A lower bound worked in full for FSiO, (3e, 3o)

The model geometry is Cs, with these bond lengths in Å: Si–O 1.54; Si–F 1.62. Angle: F–Si–O 126°. H is the Coulomb Hamiltonian of 3 electrons in the 3 natural orbitals of a ²A′ CASSCF/cc-pVDZ solution, with 14 inner orbitals (12 a′, 2 a″) kept full.

Orbitals (Cs labels; main atomic weights):
1 (a″): π(Si–O); O 2p 77%, Si 3p 21%
2 (a′): on Si; Si 3s 47%, Si 3p 34%
3 (a″): π*(Si–O); Si 3p 62%, O 2p 22%, non-valence 14%

With E_pq = Σ_σ a†_pσ a_qσ, and leaving out the constant energy of the nuclei and inner orbitals, H = Σ h_pq E_pq + ½ Σ (pq|rs)(E_pq E_rs − δ_qr E_ps). The integrals below, rounded to whole millihartrees (mEh), define this finite model, whose lower bounds say nothing about the continuum. Those not related to them by permutation symmetry are zero.
h₁₁ = −1347, h₂₂ = −1036, h₃₃ = −841, h₁₃ = 176
(11|11) = 585, (22|22) = 442, (33|33) = 475, (11|22) = 299, (11|33) = 500, (22|33) = 330
(12|12) = 10, (13|13) = 157, (23|23) = 28
(11|13) = −171, (12|23) = 10, (13|22) = 12, (13|33) = −114

Enclose its lowest doublet energy E by a trial state and a certificate short enough to check.

Energy bounds are rounded outwards (lower ones down, upper ones up), and floors on eigenvalues and the certificate's constant are rounded down. Gaps come from the printed energies.

The determinant Φ with occupations |210⟩ has E₀ = 2h₁₁ + h₂₂ + (11|11) + 2(11|22) − (12|12) = −2557. These orthogonal functions have its spin:
E₃₁²Φ/2, with coupling to Φ (13|13) = 157, lies −2h₁₁ + 2h₃₃ − (11|11) + (33|33) − 2(11|22) + 2(22|33) + (12|12) − (23|23) = 946 above it
On Φ and these, H − E₀ has the lower triangle [0; 157, 946]. The coefficients 1, −0.16 give E ≤ −2557 − 26.0224/1.0256 ≤ −2582.37. Full CI, which is numerically exact, gives E ≤ −2582.939, so the correlation energy E₀ − E is 25.939 mEh.

On 3 electrons, H is a sum over pairs of K = (h + h′)/2 + v, where h and h′ act on the pair's two electrons and v is their repulsion. A doublet has on average 1.5 singlet and 1.5 triplet pairs. Each costs at least K's lowest eigenvalue for its spin (the D condition). The normalized pair 11 has 2×(−1347)/2 + 585 = −762.0, and 12 has (−1347 − 1036)/2 + 299 ± 10. Here are K's blocks, as rounded lower triangles, each with a floor on its eigenvalues that was proved by exact elimination.
Singlet 11, 13, 22, 33: [−762.0; −117.4, −437.0; 10.0, 14.1, −594.0; 157.0, −36.8, 28.0, −366.0] ≥ −841.6
Singlet 12, 23: [−882.5; 110.0, −580.5] ≥ −918.4
Triplet 12, 23: [−902.5; −90.0, −636.5] ≥ −930.1
Triplet 13: −751.0
So E ≥ −1.5×918.4 − 1.5×930.1 ≥ −2772.8, a gap of 732% of the correlation energy.

Holes give the Q condition. The full shell has the Fock elements F₁₁ = −1347 + 585 + 2×299 − 10 + 2×500 − 157 = 669, F₂₂ = −1036 + 442 + 2×299 − 10 + 2×330 − 28 = 626, F₃₃ = −841 + 475 + 2×500 − 157 + 2×330 − 28 = 1109 and F₁₃ = −95, and the energy tr(h + F) = −820. Its 3 holes have −F for h and the same repulsion, and form 1.5 singlet and 1.5 triplet pairs.
Singlet 11, 13, 22, 33: [−84.0; −174.7, −232.0; 10.0, 14.1, −184.0; 157.0, −94.0, 28.0, −634.0] ≥ −682.6
Singlet 12, 23: [−338.5; 69.5, −509.5] ≥ −534.2
Triplet 12, 23: [−358.5; −49.5, −565.5] ≥ −576.8
Triplet 13: −546.0
So E ≥ −820 − 1.5×682.6 − 1.5×576.8 = −2709.1, a gap of 486%.

Subtracting squares first does better. Let γ_pq = ⟨E_pq⟩ and Γ_pq,rs = Σ_στ ⟨a†_pσ a†_qτ a_sτ a_rσ⟩ = Γ_qp,sr = Γ_rs,pq in a real state, so that ⟨H⟩ = Σ h_pq γ_pq + ½ Σ (pr|qs) Γ_pq,rs. ‖B‖² is ⟨B†B⟩ summed over any spin components, P†_pq = a†_p↑a†_q↓ + a†_q↑a†_p↓ (one term if p = q), and σ_pq = a†_p σ a_q with Pauli's matrices.
s₁ = ‖P†₁₁ − 0.97P†₁₃ + 0.17P†₃₃‖² = 2.9107 − 1.9409γ₁₁ − 0.9698γ₃₃ + 2.2698γ₁₃ + 0.5Γ₁₁,₁₁ + 0.9409Γ₁₃,₁₃ + 0.9409Γ₁₃,₃₁ + 0.01445Γ₃₃,₃₃ − 1.94Γ₁₁,₁₃ + 0.17Γ₁₁,₃₃ − 0.3298Γ₁₃,₃₃
s₂ = ‖P†₂₂ + 0.02P†₁₁‖² = 1.0004 − 0.0004γ₁₁ − γ₂₂ + 0.0002Γ₁₁,₁₁ + 0.5Γ₂₂,₂₂ + 0.02Γ₁₁,₂₂
s₃ = ‖σ₁₃ + 0.29σ₃₃ − 0.16σ₃₁ − 0.05σ₂₂‖² = 0.0768γ₁₁ + 0.0075γ₂₂ + 3.2523γ₃₃ − 0.2784γ₁₃ − 2.0512Γ₁₃,₁₃ − 1.0256Γ₁₃,₃₁ − 0.0075Γ₂₂,₂₂ + 0.029Γ₂₃,₂₃ + 0.058Γ₂₃,₃₂ − 0.2523Γ₃₃,₃₃ + 0.96Γ₁₁,₃₃ + 0.168Γ₁₂,₂₃ + 0.084Γ₁₂,₃₂ − 1.4616Γ₁₃,₃₃

In ⟨H⟩ − 180.7s₁ − 215.3s₂ − 112.3s₃, these coefficients change:
constant: −2.9107×180.7 − 1.0004×215.3 ≥ −741.35
γ₁₁: −1347 + 1.9409×180.7 + 0.0004×215.3 − 0.0768×112.3 ≈ −1004.82
γ₂₂: −1036 + 215.3 − 0.0075×112.3 ≈ −821.54
γ₃₃: −841 + 0.9698×180.7 − 3.2523×112.3 ≈ −1030.99
γ₁₃: 352 − 2.2698×180.7 + 0.2784×112.3 ≈ −26.89
Γ₁₁,₁₁: 292.5 − 0.5×180.7 − 0.0002×215.3 ≈ 202.11
Γ₁₃,₁₃: 500 − 0.9409×180.7 + 2.0512×112.3 ≈ 560.33
Γ₁₃,₃₁: 157 − 0.9409×180.7 + 1.0256×112.3 ≈ 102.15
Γ₂₂,₂₂: 221 − 0.5×215.3 + 0.0075×112.3 ≈ 114.19
Γ₂₃,₂₃: 330 − 0.029×112.3 ≈ 326.74
Γ₂₃,₃₂: 28 − 0.058×112.3 ≈ 21.49
Γ₃₃,₃₃: 237.5 − 0.01445×180.7 + 0.2523×112.3 ≈ 263.22
Γ₁₁,₁₃: −342 + 1.94×180.7 ≈ 8.56
Γ₁₁,₂₂: 10 − 0.02×215.3 ≈ 5.69
Γ₁₁,₃₃: 157 − 0.17×180.7 − 0.96×112.3 ≈ 18.47
Γ₁₂,₂₃: 20 − 0.168×112.3 ≈ 1.13
Γ₁₂,₃₂: 24 − 0.084×112.3 ≈ 14.57
Γ₁₃,₃₃: −228 + 0.3298×180.7 + 1.4616×112.3 ≈ −4.27
Sharing each, unrounded, among its equal moments gives new integrals, and a new K.
Singlet 11, 13, 22, 33: [−600.60; −3.46, −355.42; 5.69, 14.14, −593.16; 18.47, −12.52, 28.00, −504.55] ≥ −604.22
Singlet 12, 23: [−604.18; 1.13, −578.04] ≥ −604.23
Triplet 12, 23: [−624.18; 0.01, −621.01] ≥ −624.19
Triplet 13: at least −559.73
So E ≥ −741.35 − 1.5×604.23 − 1.5×624.19 = −2583.98, a gap of 4.0%, and with the short trial state −2583.98 ≤ E ≤ −2582.37.

What each square buys, with the weights optimized afresh each time:
square | E ≥ with those up to it | E ≥ with all but it
s₁ | −2678.9 | −2695.8
s₂ | −2602.5 | −2678.9
s₃ | −2584.0 | −2602.5

A semidefinite program over all squares of aa, a†a† and a†a (DQG) certifies −2583.458 (a gap of 2.0%, in 0.03 s). Adding T1 and T2′, the sums of two squares of cubic operators whose three-electron terms cancel, gives −2582.940 (exact but for rounding).